Six pairs in 12 uncorrelated levels, with constant pairing

A grain has 12 twofold levels at ε₁, …, ε₁₂ = 0, 0.3, 2.2, 2.6, 4.2, 4.4, 4.5, 4.9, 6.3, 9.7, 10.4, 11. With b_i† creating a pair in level i and n_i = b_i†b_i = 0 or 1, H = Σ 2ε_i n_i − Σ G_ij b_i†b_j, where G_ij = 0.2 for all i and j. Bound the lowest energy E of 12 electrons that are all paired (924 states).

Bounds are rounded outwards (lower ones down, upper ones up). Gaps come from the printed numbers.

The best single filling of six levels gives E ≤ 27.4 − 1.2 = 26.2. Second-order perturbation theory lowers that by 0.2²/0.2 + 0.2²/0.6 + 0.2²/1 + 0.2²/1.4 + … (36 terms) ≈ 0.472, to 25.728, which the bounds below show to be over E. ⟨H⟩ is linear in the positive matrix P_ij = ⟨b_i†b_j⟩ of trace 6, and a single pair's energies are ≥ −0.35, 0.43, 4.11, 5.02, …, so E ≥ 6·(−0.35) = −2.10. Yang's cap of 6·7/12 = 7/2 on P's eigenvalues gives E ≥ (7/2)·(−0.35) + (5/2)·0.43 ≥ −0.15.

Projected BCS gives E ≤ 25.5506 and diagonalization gives E ≤ 25.5205, a gain of 0.6795 on the single filling, and gaps are shares of that. Minimizing ⟨H⟩ under more and more conditions that every state obeys (⪰ 0 marks a Gram matrix) gives lower bounds:
(1) P ⪰ 0, ⟨n_i⟩ ≤ 1 and Σ⟨n_i⟩ = 6 (78 moments, 30 ms): E ≥ 17.8757, gap 1125%. This optimum has |P(1,2)| = 1.00, above √((1 − ⟨n₁⟩)(1 − ⟨n₂⟩)) = √((1 − 1.00)(1 − 1.00)), which (2) forbids.
(2) Holes, ⟨b_i b_j†⟩ ⪰ 0 (78 moments, 30 ms): E ≥ 25.2524, gap 39%.
(3) Positive density matrices for all 66 sets of two levels (144 moments, 0.2 s): E ≥ 25.2524, no gain to these digits.
(4) ⟨n_i n_j⟩ ⪰ 0 and Σ_j ⟨n_i n_j⟩ = 6⟨n_i⟩ (144 moments, 0.2 s): E ≥ 25.5058, gap 2.2%. This optimum violates (5), with the eigenvalue −0.0067 at k = 6.
(5) The 24 matrices ⟨m b_i†b_j + (1 − m) b_j b_i†⟩ ⪰ 0, with m = n_k or 1 − n_k and i, j ≠ k (144 moments, 0.3 s): E ≥ 25.5061, gap 2.1%.
(6) Both halves of (5) separately, with Σ_(k≠i,j) ⟨n_k b_i†b_j⟩ = 5 P_ij for i ≠ j (804 moments, 0.8 s): E ≥ 25.5108, gap 1.4%.
At (5), dropping (2) gives 25.4936, (3) gives 25.3524 and (4) gives 25.4793.

Some of the moments at some of these optima (uncertified), beside the trial states':
optimum | (1) | (2) | (4) | (6) | projected BCS | diagonalization
⟨n₁⟩ | 1.00 | 0.99 | 1.00 | 1.00 | 1.00 | 1.00
⟨n₃⟩ | 1.00 | 0.98 | 0.99 | 0.99 | 0.99 | 0.99
⟨n₄⟩ | 1.00 | 0.97 | 0.98 | 0.98 | 0.98 | 0.98
⟨n₅⟩ | 0.77 | 0.51 | 0.81 | 0.80 | 0.80 | 0.80
⟨n₆⟩ | 0.50 | 0.50 | 0.63 | 0.63 | 0.63 | 0.62
⟨n₇⟩ | 0.41 | 0.50 | 0.43 | 0.43 | 0.44 | 0.44
⟨n₈⟩ | 0.23 | 0.50 | 0.15 | 0.14 | 0.15 | 0.14
⟨n₉⟩ | 0.06 | 0.04 | 0.02 | 0.02 | 0.02 | 0.02
⟨n₁₀⟩ | 0.01 | 0.01 | 0.004 | 0.004 | 0.003 | 0.004
⟨n₁₂⟩ | 0.01 | 0.004 | 0.002 | 0.002 | 0.002 | 0.002
P(6,1) | 0.71 | 0.06 | 0.03 | 0.03 | 0.04 | 0.03
P(6,5) | 0.62 | 0.49 | 0.20 | 0.22 | 0.25 | 0.24
P(6,7) | 0.45 | 0.50 | 0.41 | 0.39 | 0.37 | 0.38
P(6,8) | 0.34 | 0.50 | 0.24 | 0.24 | 0.24 | 0.24
P(6,12) | 0.07 | 0.04 | 0.03 | 0.03 | 0.03 | 0.03
P's top eigenvalue | 6.00 | 2.17 | 1.49 | 1.49 | 1.49 | 1.48

In all, E is 25.5108 to 25.5205, with the lower bound from step (6), whose own certificate isn't printed. Other sectors are bounded by separate runs of step (6) and of the trial states. A single electron added to level 7 blocks it and brings ε = 4.5, for an energy of 30.4448 to 30.4466, while 6 pairs have 25.5108 to 25.5205 and 7 have 34.5820 to 34.5859. The first minus the mean of the other two, an odd–even difference, is 0.3916 to 0.4002, so an unpaired electron in this level costs energy.